Closing an energy window from both sides: 7 electrons in 8 orbitals of Ti(CO)₂⁺ with its Ti–C2 and Ti–C4 bonds stretched to 2.75 Å

Ti(CO)₂⁺, bent to 120°, with its Ti–C2 and Ti–C4 bonds stretched from 1.97 to 2.75 Å. It lies in the yz plane. We keep 7 electrons in 8 localized ROHF/def2-SVP orbitals of the doublet, and freeze the other 42. Filled in the mean field: 1 = sp(C2), 2 = sp(C4), 3 = sd(Ti). Half filled: 4 = d(Ti). Empty: 5 = s(Ti), 6 = dxz(Ti), 7 = dyz(Ti), 8 = dxy(Ti).

H = Σ h_pq E_pq + ½ Σ (pq|rs)(E_pq E_rs − δ_qr E_ps), where E_pq = a_p†a_q + b_p†b_q, and a and b annihilate up and down electrons. Our bounds are for this finite model, defined by these rounded integrals, with h_pq = h_qp, (pq|rs) = (qp|rs) = (rs|pq) and all others zero. Repulsion integrals under 5 were replaced by their mean field. All energies are in millihartree.
h11 = −2366, h22 = −2366, h33 = −2324, h44 = −2460, h55 = −1971, h66 = −2450, h77 = −2485, h88 = −2473, h12 = −3, h13 = 21, h14 = −2, h15 = 1, h17 = 32, h23 = 21, h24 = −2, h25 = 1, h27 = −32, h34 = −2, h35 = 258, h45 = −22
(11|11) = 628, (11|22) = 134, (11|33) = 223, (11|44) = 224, (11|55) = 231, (11|66) = 223, (11|77) = 235, (11|88) = 230, (22|22) = 628, (22|33) = 223, (22|44) = 224, (22|55) = 231, (22|66) = 223, (22|77) = 235, (22|88) = 230, (33|33) = 486, (33|44) = 518, (33|55) = 344, (33|66) = 515, (33|77) = 527, (33|88) = 525, (44|44) = 646, (44|55) = 365, (44|66) = 614, (44|77) = 597, (44|88) = 592, (55|55) = 289, (55|66) = 363, (55|77) = 372, (55|88) = 372, (66|66) = 636, (66|77) = 591, (66|88) = 588, (77|77) = 644, (77|88) = 592, (88|88) = 637
(15|15) = 20, (25|25) = 20, (34|34) = 27, (35|35) = 45, (36|36) = 27, (37|37) = 13, (38|38) = 13, (45|45) = 11, (46|46) = 13, (47|47) = 24, (48|48) = 25, (56|56) = 10, (57|57) = 14, (58|58) = 12, (67|67) = 24, (68|68) = 24, (78|78) = 24
(11|15) = −70, (11|17) = 23, (11|25) = 7, (11|27) = 5, (11|35) = −17, (11|47) = −5, (11|57) = −14, (11|68) = −5, (22|15) = 7, (22|17) = −5, (22|25) = −70, (22|27) = −23, (22|35) = −17, (22|47) = 5, (22|57) = 14, (22|68) = 5, (33|13) = −11, (33|15) = 20, (33|17) = −14, (33|23) = −11, (33|25) = 20, (33|27) = 14, (33|35) = −92, (33|45) = 11, (44|13) = −10, (44|15) = 21, (44|17) = −17, (44|23) = −10, (44|25) = 21, (44|27) = 17, (44|35) = −99, (44|45) = 17, (55|13) = −7, (55|15) = 9, (55|17) = −6, (55|23) = −7, (55|25) = 9, (55|27) = 6, (55|35) = −49, (55|45) = 6, (66|13) = −10, (66|15) = 21, (66|17) = −17, (66|23) = −10, (66|25) = 21, (66|27) = 17, (66|35) = −97, (66|45) = 16, (77|13) = −13, (77|15) = 22, (77|17) = −18, (77|23) = −13, (77|25) = 22, (77|27) = 18, (77|34) = 18, (77|35) = −111, (77|45) = 12, (88|13) = −13, (88|15) = 23, (88|17) = −16, (88|23) = −13, (88|25) = 23, (88|27) = 16, (88|34) = −8, (88|35) = −112, (88|45) = 16
(13|35) = 6, (15|17) = −7, (15|35) = −5, (23|35) = 6, (25|27) = 7, (25|35) = −5, (36|78) = 13, (37|57) = −5, (47|57) = 7, (47|68) = 11, (48|58) = −5, (48|67) = −11, (57|68) = 7, (58|67) = 5

We want a narrow window on the energy E of the lowest doublet. Is the lower bound or the trial state more at fault? The variational 2-RDM (two-electron reduced density matrix) lower bound, or bootstrap, is a semidefinite program. Its unknowns are the one- and two-body moments (expectation values), and it minimizes ⟨H⟩ under conditions that the true state meets. The moments that it finds, the minimizer, need not be those of any state. They can be taken real, and averaged over spin rotations and the changes of orbitals' signs that leave H unchanged. For an open shell, averaging over rotations makes the program smaller but the bound weaker. We start with the sum rules ⟨N⟩ = 7, ⟨E_pq N⟩ = 7⟨E_pq⟩ and ⟨S²⟩ = ¾, and with ⟨O†O⟩ ≥ 0 for every O that removes two electrons (the P condition), adds two (Q) or moves one (G). At each step we try further conditions, going on to larger ones, up to a limit, if none gains much. We shortlist them by their results, and from that list keep the cheapest that gains at least two thirds as much as the best. We then try some larger trial states, and take the smallest that would gain more than that condition did. As if full CI were out of reach, we allow at most 1999 coefficients.

For orbital 1, say, α1 = a1†a1, β1 = b1†b1, α1′ = 1 − α1, n1 = E11, m1 = 2 − n1, q1 = n1 − 1, S1 is its spin, and z1, s1 and d1 project on zero, single and double occupation. A configuration lists the number of electrons in each orbital. The upper bound comes from a cheap configuration-interaction (CI) trial state, here CI in the configurations 22110001, 22011001, 22100110, 22010110, 22200001 and 22020001, at −10613.688. Its main configurations, with their weights rounded down, are 22110001 77.0%, 22011001 10.8%, 22100110 6.7%, 22010110 4.6%, 22020001 0.69%. We start from the minimizer's likeliest configuration, and add others, now and later, in order of their gains in perturbation theory. Numbers are computed in floating point unless they are called proved. Proved bounds are rounded outwards. Unproved energies and gains can be off by 1 in their last digit, as we round them so that they add up. Working uses the printed numbers, an expectation value given without working uses the unrounded moments, and a 0 may be a small number rounded.

Step 1. P, Q and G give −10638.008, which leaves a gap of 24.320. We show a few of the moments, rounded, in units of 10⁻⁴. We mostly pick ones that differ a lot from the trial state's, or that a test below depends on.
moment | meaning | trial state | minimizer
d5 | s(Ti) doubly occupied | 0 | 188
n8 | electrons in dxy(Ti) | 8859 | 4644
q3n5 | excess electrons in sd(Ti) times electrons in s(Ti) | −1088 | −1329
S3·S5 | spin correlation of sd(Ti) and s(Ti) | 0 | −37
S3·S8 | spin correlation of sd(Ti) and dxy(Ti) | −5768 | −2194
S5·S7 | spin correlation of s(Ti) and dyz(Ti) | 0 | −417
E63² | a pair from sd(Ti) to dxz(Ti) | 0 | −2515
Against the trial state, the minimizer changes the terms of H that move no electrons by +9.13. Among the others, it saves most on moving a pair from sd(Ti) to dxz(Ti) (−6.79), then a pair from sd(Ti) to s(Ti) (−6.13), then a pair from sd(Ti) to d(Ti) (−5.23).

Erdahl's T1 condition is ⟨O†O + OO†⟩ ≥ 0 for any sum O of products of three annihilators. The three-body terms cancel. T2 is like T1, but for products of a creator followed by two annihilators. The negative eigenvalues of the whole T1 matrix, over spin orbitals, add up to −371 in those units, with most weight on products of the orbitals 135 (16%), 235 (16%), 157 (7%) and 257 (7%). Those of T2 add up to −29830, led by 4†38 (4%), 8†37 (3%), 6†38 (3%) and 7†38 (3%).

To find the numbered tests, we scan thousands of simple inequalities at the minimizer, and pick a few that it breaks, favouring short ones with a large estimated gain.

(1) While s(Ti) holds one electron, the other orbitals have spin 0 or 1, to make ½ in all. Then S5·S = ½(S² + S5² − (S − S5)²) is ¾ or −¼. So S5·S ≥ −¼ s5.
⟨S5·S⟩ = ⟨¾ s5 + S1·S5 + S2·S5 + S3·S5 + S4·S5 + S5·S6 + S5·S7 + S5·S8⟩ = ¾(1011) + (−1) + (−1) + (−37) + (−438) + (−297) + (−417) + (−461) ≈ −894
⟨¼ s5 + S5·S⟩ = ¼(1011) + (−894) ≈ −641, which is impossible. The trial state gives 182.

(2) An odd number of electrons in sp(C2), sp(C4), sd(Ti) and s(Ti) leaves a net spin. With Y = m1 + m2 − q3 − n5 and T = S1 + S2 + S3 + S5, Y + 2Tz is odd, so its square is at least 1, and averaging over rotations gives 3Y² + 4T² ≥ 3.
⟨Y²⟩ = ⟨1 + m1 + m2 + n5 + 2 z1 + 2 z2 − s3 + 2 d5 + 2 m1m2 − 2 m1q3 − 2 m1n5 − 2 m2q3 − 2 m2n5 + 2 q3n5⟩ = 10000 + 24 + 24 + 1387 + 2(4) + 2(4) − 4348 + 2(188) + 2(0) − 2(4) − 2(43) − 2(4) − 2(43) + 2(−1329) = 4633
⟨T²⟩ = ⟨¾ s1 + ¾ s2 + ¾ s3 + ¾ s5 + 2 S1·S2 + 2 S1·S3 + 2 S1·S5 + 2 S2·S3 + 2 S2·S5 + 2 S3·S5⟩ = ¾(16) + ¾(16) + ¾(4348) + ¾(1011) + 2(0) + 2(−10) + 2(−1) + 2(−10) + 2(−1) + 2(−37) ≈ 3925
⟨3Y² + 4T² − 3⟩ = 3(4633) + 4(3925) − 30000 = −401, which is impossible. The trial state gives 0.

T2′ extends T2 by letting each of its two squares add its own single annihilators, on any of the same orbitals, to O. Braces limit O to some orbitals. Three sets in braces give the orbitals for each of O's three factors. Doublet or quartet limits O to that spin.
A condition's cost is its number of Lagrange multipliers: one for an equation or inequality, and r(r + 1)/2 for each spin block with r rows, which makes 6304 for P, Q and G. Its least eigenvalue is that of its matrix at the current minimizer, in the moments' units, with a row for each distinct product of operators. Its gain is the rise in the bound when we add it and solve again.
To search for good orbitals for a type of condition, we estimate the gains of many choices, solve with up to three of the most promising, and list the best. Other candidates may just take the orbitals of a numbered test. In all we solve with 9 conditions, and list 6.
condition | cost | least eigenvalue | gain
(2) alone | 1 | – | 0.145
(1) for every choice of orbitals | 8 | – | 0.755
T1 on {1,3,5}{1,3,5}{2,3,5} | 163 | −15 | 0.208
T1 on {1,2,3,5} | 220 | −15 | 0.218
T2′ on {3,4,8}†{4,8}{3,4,8} | 510 | −460 | 0.517
quartet T1 on {1,2,3,4,5,7,8} | 630 | −11 | 0.175
We keep (1) for every choice of orbitals, and the gap falls to 23.565.

We can also lower the upper bound. The trial state has 10 coefficients, one for each spin-adapted configuration, and we try some with more.
trial state | coefficients | fall in energy
the same CI with 22001110 and 22101001 added | 14 | 1.556
CI with at most one singly occupied orbital | 280 | 7.192
multireference CISD (up to two electrons moved from 22110001 or 22011001) | 686 | 9.078
CI with at most three singly occupied orbitals | 1400 | 9.694
We move to the same CI with 22001110 and 22101001 added, at −10615.244, and the gap falls to 22.009.

Step 2.
moment | meaning | trial state | minimizer
n5 | electrons in s(Ti) | 1393 | 1174
s3 | sd(Ti) singly occupied | 8129 | 4263
S3·S4 | spin correlation of sd(Ti) and d(Ti) | −542 | 244
S3·S8 | spin correlation of sd(Ti) and dxy(Ti) | −5146 | −2178
E63² | a pair from sd(Ti) to dxz(Ti) | 0 | −2840

The negative eigenvalues of T1 add up to −342, led by 135 (15%), 235 (15%), 338 (10%) and 157 (7%). Those of T2 add up to −31110, led by 4†38 (4%), 6†38 (4%), 8†37 (4%) and 6†37 (3%).

(3) An odd number of electrons in sp(C4), sd(Ti) and s(Ti) leaves a net spin. With Y = 2 m1 + m2 − q3 − n5 and T = S2 + S3 + S5, Y + 2Tz is odd, so 3Y² + 4T² ≥ 3.
⟨Y²⟩ = ⟨1 + 4 m1 + m2 + n5 + 8 z1 + 2 z2 − s3 + 2 d5 + 4 m1m2 − 4 m1q3 − 4 m1n5 − 2 m2q3 − 2 m2n5 + 2 q3n5⟩ = 10000 + 4(21) + 21 + 1174 + 8(4) + 2(4) − 4263 + 2(157) + 4(0) − 4(8) − 4(36) − 2(8) − 2(36) + 2(−1125) = 4856
⟨T²⟩ = ⟨¾ s2 + ¾ s3 + ¾ s5 + 2 S2·S3 + 2 S2·S5 + 2 S3·S5⟩ = ¾(14) + ¾(4263) + ¾(861) + 2(−5) + 2(−1) + 2(−29) = 3783.5
⟨3Y² + 4T² − 3⟩ = 3(4856) + 4(3783.5) − 30000 = −298, which is impossible. The trial state gives 211. Mixing in 298/509 ≈ 59% of the trial state would repair it, so alone it can close at most that much of the gap.

(4) While d(Ti) holds one electron, the other orbitals have spin 0 or 1, to make ½ in all. Then S4·S = ½(S² + S4² − (S − S4)²) is ¾ or −¼. So S4·S ≤ ¾ s4.
⟨S4·S⟩ = ⟨¾ s4 + S1·S4 + S2·S4 + S3·S4 + S4·S5 + S4·S6 + S4·S7 + S4·S8⟩ = ¾(5968) + 0 + 0 + 244 + (−33) + 26 + (−179) + 180 = 4714
⟨¾ s4 − S4·S⟩ = ¾(5968) − 4714 = −238, which is impossible. The trial state gives 192. So alone it can close at most 238/430 ≈ 55% of the gap.

We solve with 12 conditions, and list 8.
condition | cost | least eigenvalue | gain
(3) alone | 1 | – | 0.066
(4) alone | 1 | – | 0.027
(4) for every choice of orbitals | 8 | – | 0.027
quartet T1 on {1,2,3,4,5,7} | 210 | −8.6 | 0.085
quartet T2 on {3,6,7,8} | 300 | −168 | 0.104
T1 on {1,3,5}{1,3,5}{2,4,5} | 328 | −13 | 0.171
T2′ on {3,4,8}†{4,8}{3,4,8} | 510 | −532 | 0.616
T2′ on {3,4,6}†{3,4}{7,8} | 673 | −560 | 0.810
We keep T2′ on {3,4,8}†{4,8}{3,4,8}, and the gap falls to 21.393.

trial state | coefficients | fall in energy
the same CI with 20112001, 02112001, 22000201, 21210001, 12210001, 21111001, 12111001, 21012001 and 12012001 added | 37 | 0.956
CISD (up to two electrons moved from 22110001) | 500 | 7.394
multireference CISD (up to two electrons moved from 22110001 or 22100110) | 784 | 7.436
multireference CISD (up to two electrons moved from 22110001, 22100110 or 22011001) | 944 | 7.531
We move to the same CI with 20112001, 02112001, 22000201, 21210001, 12210001, 21111001, 12111001, 21012001 and 12012001 added, at −10616.200, and the gap falls to 20.437.

Step 3.
moment | meaning | trial state | minimizer
n5 | electrons in s(Ti) | 1358 | 1232
s3 | sd(Ti) singly occupied | 8192 | 4050
m2n5 | holes in sp(C4) times electrons in s(Ti) | 6 | 36
S3·S8 | spin correlation of sd(Ti) and dxy(Ti) | −5054 | −1788
E63² | a pair from sd(Ti) to dxz(Ti) | −15 | −2864
Against the trial state, the minimizer changes the terms of H that move no electrons by +8.42. Among the others, it saves most on moving a pair from sd(Ti) to dxz(Ti) (−7.69), then a pair from sd(Ti) to s(Ti) (−6.06), then a pair from sd(Ti) to d(Ti) (−5.57).

The negative eigenvalues of T1 add up to −267, led by 135 (20%), 235 (20%), 157 (9%) and 257 (9%). Those of T2 add up to −27869, led by 6†38 (4%), 8†37 (4%), 6†37 (3%) and 7†38 (3%).

(5) An odd number of electrons in sp(C2), sd(Ti) and s(Ti) leaves a net spin. With Y = m1 + 2 m2 − q3 − n5 and T = S1 + S3 + S5, Y + 2Tz is odd, so 3Y² + 4T² ≥ 3.
⟨Y²⟩ = ⟨1 + m1 + 4 m2 + n5 + 2 z1 + 8 z2 − s3 + 2 d5 + 4 m1m2 − 2 m1q3 − 2 m1n5 − 4 m2q3 − 4 m2n5 + 2 q3n5⟩ = 10000 + 21 + 4(21) + 1232 + 2(4) + 8(4) − 4050 + 2(164) + 4(0) − 2(7) − 2(36) − 4(7) − 4(36) + 2(−1183) = 5031
⟨T²⟩ = ⟨¾ s1 + ¾ s3 + ¾ s5 + 2 S1·S3 + 2 S1·S5 + 2 S3·S5⟩ = ¾(14) + ¾(4050) + ¾(904) + 2(−5) + 2(−1) + 2(−30) = 3654
⟨3Y² + 4T² − 3⟩ = 3(5031) + 4(3654) − 30000 = −291, which is impossible. The trial state gives 198. So alone it can close at most 291/489 ≈ 60% of the gap.

(6) This tests the amplitude for moving an electron from sp(C2) to sp(C4) with the T1 operators u = a1a3a5 and v = a2a3a5, writing (u,v) for ⟨u†v + vu†⟩.
(u,u) = ⟨α1α3α5 + α1′α3′α5′⟩ = ⟨¼ m1 + ¼ n5 − ¼ m1q3 − ¼ m1n5 + ¼ q3n5 + ⅓ S1·S3 + ⅓ S1·S5 + ⅓ S3·S5⟩ = ¼(21) + ¼(1232) − ¼(7) − ¼(36) + ¼(−1183) + ⅓(−5) + ⅓(−1) + ⅓(−30) = −5.25, which is already impossible
(v,v) = ⟨α2α3α5 + α2′α3′α5′⟩ = ⟨¼ m2 + ¼ n5 − ¼ m2q3 − ¼ m2n5 + ¼ q3n5 + ⅓ S2·S3 + ⅓ S2·S5 + ⅓ S3·S5⟩ = ¼(21) + ¼(1232) − ¼(7) − ¼(36) + ¼(−1183) + ⅓(−5) + ⅓(−1) + ⅓(−30) = −5.25, which is already impossible
(u,v) = ⟨−a2†a1 + a2†a1α3 + a2†a1α5⟩ = ⟨−⅓ E21 + ⅙ E21q3 + ⅙ E21n5 − ⅙ E31E23 − ⅙ E51E25⟩ = −⅓(−5) + ⅙(−1) + ⅙(−6) − ⅙(10) − ⅙(6) ≈ −2.2
For O = u + v, (O,O) = −5.25 + (−5.25) + 2(−2.2) = −14.9, which is impossible. The trial state gives 16.2.

We can ask that a few orbitals have a positive reduced density matrix, with only the electron numbers and spins that the other orbitals can complete. Its higher moments are new unknowns, shared with any other condition on those orbitals. A density matrix has a row for each allowed state. Higher moments are chosen to make the least eigenvalue as large as possible, even where kept conditions share them.
We solve with 10 conditions, and list 7.
condition | cost | least eigenvalue | gain
(5) alone | 1 | – | 0.060
quartet T1 on {1,2,3,4,5,7} | 210 | −8.8 | 0.091
T2′ on {3,4,6}†{3,4}{7,8} | 673 | −253 | 0.329
T1 on {1,2,5}{1,3,4,5}{2,3,4,5} | 796 | −13 | 0.225
T1 on {1,2,3,4,5} | 875 | −13 | 0.225
density matrix of {1,2,3,5} | 944 | −0.25 | 0.335
quartet T2 on {5,7,8}†{3,5,6,7,8}{4,5,6,7,8} | 1035 | −286 | 0.726
We keep quartet T2 on {5,7,8}†{3,5,6,7,8}{4,5,6,7,8}, and the gap falls to 19.711.

trial state | coefficients | fall in energy
the same CI with 20111011 and 02111011 added | 47 | 0.075
the same CI with 20111011, 02111011, 20102110, 02102110, 21200110, 12200110, 21110110 and 12110110 added | 65 | 0.238
CI with at most one singly occupied orbital | 280 | 4.680
multireference CISD (up to two electrons moved from 22110001, 22100110 or 22011001) | 944 | 6.575
We move to CI with at most one singly occupied orbital, at −10620.880, and the gap falls to 15.031.

Step 4.
moment | meaning | trial state | minimizer
n6 | electrons in dxz(Ti) | 662 | 5929
q3 | excess electrons in sd(Ti) | 8482 | 1738
s4 | d(Ti) singly occupied | 9947 | 3938
E53 | an electron from sd(Ti) to s(Ti) | 4 | 1781
E43² | a pair from sd(Ti) to d(Ti) | 1 | −3238

The negative eigenvalues of T1 add up to −475, led by 338 (31%), 135 (12%), 235 (12%) and 668 (5%). Those of T2 add up to −21731, led by 6†38 (9%), 6†37 (5%), 6†36 (4%) and 4†38 (3%).

(7) An orbital that is empty or doubly occupied acts as a spin ½ (Anderson's pseudospin), which adding a pair flips. W = ¼[(n3 − 1)(n6 − 1) − (E36² + E63²)] is a product of the pseudospins of sd(Ti) and dxz(Ti). It is ¼ or −¾ if neither is singly occupied, and otherwise 0. So W ≤ ¼(1 − s6).
⟨¼(1 − s6) − W⟩ = ⟨¼ + ¼ q3 − ¼ n6 + ½ d6 − ¼ q3n6 + ½ E63²⟩ = 2500 + ¼(1738) − ¼(5929) + ½(944) − ¼(501) + ½(−4062) = −232, which is impossible. The trial state gives 3048.

We solve with 16 conditions, and list 9. From a long list like this one we also drop some at random, but never the best of all.
condition | cost | least eigenvalue | gain
(7) for every choice of orbitals | 56 | – | 0.040
quartet T2 on {3,4,5,6}†{3,7,8}{6,7,8} | 300 | −371 | 0.392
quartet T1 on {1,2,3,4,5,7,8} | 630 | −8.8 | 0.077
density matrix of {3,4,6,7} | 944 | −22 | 3.592
density matrix of {1,2,3,5} | 944 | −0.34 | 0.315
T1 on {1,2,3,7}{3,4,5,7}{3,4,5,7} | 1411 | −11 | 0.153
T1 on {1,2,3,4,5,7} | 2695 | −12 | 0.246
quartet T2 on {3,5,6,7,8}†{3,5,6,7,8}{4,5,6,7,8} | 2850 | −411 | 1.114
T2 on {3,4,6,7,8}†{3,6,7}{3,6,7,8} | 3315 | −851 | 1.478
We keep the density matrix of {3,4,6,7}, and the gap falls to 11.439.

trial state | coefficients | fall in energy
the same CI with 22111000, 22000111, 21112000 and 12112000 added | 288 | 2.251
multireference CISD (up to two electrons moved from 22210000 or 22012000) | 470 | 1.891
multireference CISD (up to two electrons moved from 22210000, 22012000 or 22010200) | 618 | 2.497
CISDT (up to three electrons moved from 22210000) | 984 | 2.487
The condition gained more, so the trial state stays.

Step 5.
moment | meaning | trial state | minimizer
n8 | electrons in dxy(Ti) | 96 | 6079
q3 | excess electrons in sd(Ti) | 8482 | −1227
S3·S7 | spin correlation of sd(Ti) and dyz(Ti) | 0 | −1532
S3·S8 | spin correlation of sd(Ti) and dxy(Ti) | 0 | −2467
E53 | an electron from sd(Ti) to s(Ti) | 4 | 2386
Against the trial state, the minimizer changes the terms of H that move no electrons by +23.50. Among the others, it saves most on moving an electron from sd(Ti) to s(Ti) (−13.23), then two electrons from d(Ti) and dxy(Ti) to dxz(Ti) and dyz(Ti) (−6.16), then two electrons from sd(Ti) and dxy(Ti) to dxz(Ti) and dyz(Ti) (−5.69).

The negative eigenvalues of T1 add up to −182, led by 135 (25%), 235 (25%), 157 (12%) and 257 (12%). Those of T2 add up to −23224, led by 3†38 (5%), 3†37 (4%), 6†38 (3%) and 4†38 (3%).

(8) An odd number of electrons in dyz(Ti) and dxy(Ti) leaves a net spin. With Y = n7 + n8 − 1 and T = 2 S3 + S7 + S8, Y + 2Tz is odd, so 3Y² + 4T² ≥ 3.
⟨Y²⟩ = ⟨1 − n7 − n8 + 2 d7 + 2 d8 + 2 n7n8⟩ = 10000 − 3855 − 6079 + 2(60) + 2(295) + 2(1006) = 2788
⟨T²⟩ = ⟨3 s3 + ¾ s7 + ¾ s8 + 4 S3·S7 + 4 S3·S8 + 2 S7·S8⟩ = 3(4348) + ¾(3734) + ¾(5490) + 4(−1532) + 4(−2467) + 2(246) = 4458
⟨3Y² + 4T² − 3⟩ = 3(2788) + 4(4458) − 30000 = −3804, which is impossible. The trial state gives 527.

We solve with 13 conditions, and list 9.
condition | cost | least eigenvalue | gain
(8) for every choice of orbitals | 168 | – | 0.044
density matrix of {3,4,5,8} | 944 | −11 | 1.589
quartet T1 | 1596 | −8.3 | 0.068
T1 on {1,2,3,4,5,7} | 2695 | −10 | 0.204
T2 on {3,4,6,7,8}†{3,6,7}{3,6,7,8} | 3315 | −358 | 0.699
quartet T2 on {3,4,5,6,7,8} | 4095 | −507 | 1.725
T1 on {1,2,3,4,5,7,8} | 6958 | −10 | 0.207
quartet T2 on {3,4,5,6,7,8}†{2,4,5,6,7,8}{3,4,5,6,7,8} | 8001 | −507 | 1.735
T2′ on {3,4,5,6,7,8}†{3,4,6,7,8}{3,4,5,6,7,8} | 28848 | −959 | 5.160
We keep T2′ on {3,4,5,6,7,8}†{3,4,6,7,8}{3,4,5,6,7,8}, and the gap falls to 6.279.

trial state | coefficients | fall in energy
the same CI with 22111000, 22000111, 21112000 and 12112000 added | 288 | 2.251
the same CI with 22111000, 22000111, 21112000, 12112000, 20211010, 02211010, 21012010 and 12012010 added | 296 | 2.443
multireference CISD (up to two electrons moved from 22210000 or 22012000) | 470 | 1.891
CISDT (up to three electrons moved from 22210000) | 984 | 2.487
The condition gained more, so the trial state stays.

We stop here, at our limit of five steps.

These five additions cost 31345. Leaving out each addition in turn would lose 0.288, 0.000, 0.000, 0.563 and 5.160. So quartet T2 on {5,7,8}†{3,5,6,7,8}{4,5,6,7,8}, for one, could now be dropped. For comparison, with the last trial state, P, Q and G would leave 16.724 with all of T1 at a cost of 15792, or 6.481 with all of T2′ at a cost of 164856.

For the member of the multiplet with Sz = S, which S₊ annihilates, instead of the average over rotations, P, Q and G alone would cost 18200 and leave an energy gap of 9.934.

For the conditions that we kept, the Lagrange multipliers write H as a constant plus terms with nonnegative expectation values (a sum-of-squares certificate, too long to print). Rounding them and the trial state, checking in exact arithmetic and rounding the result outwards proves −10627.160 ≤ E ≤ −10620.879.
Evaluating the certificate in the trial state shows where the remaining gap is, rounded so as to add up: 1.701 in P, 0.233 in Q, 0.581 in G, 0.012 in (1) for every choice of orbitals, 0.139 in the density matrix of {3,4,6,7} and 3.613 in T2′ on {3,4,5,6,7,8}†{3,4,6,7,8}{3,4,5,6,7,8}. The other conditions have under 0.001 each. Full CI, which is affordable here, gives −10623.406, so 2.526 of the gap is the trial state's own error.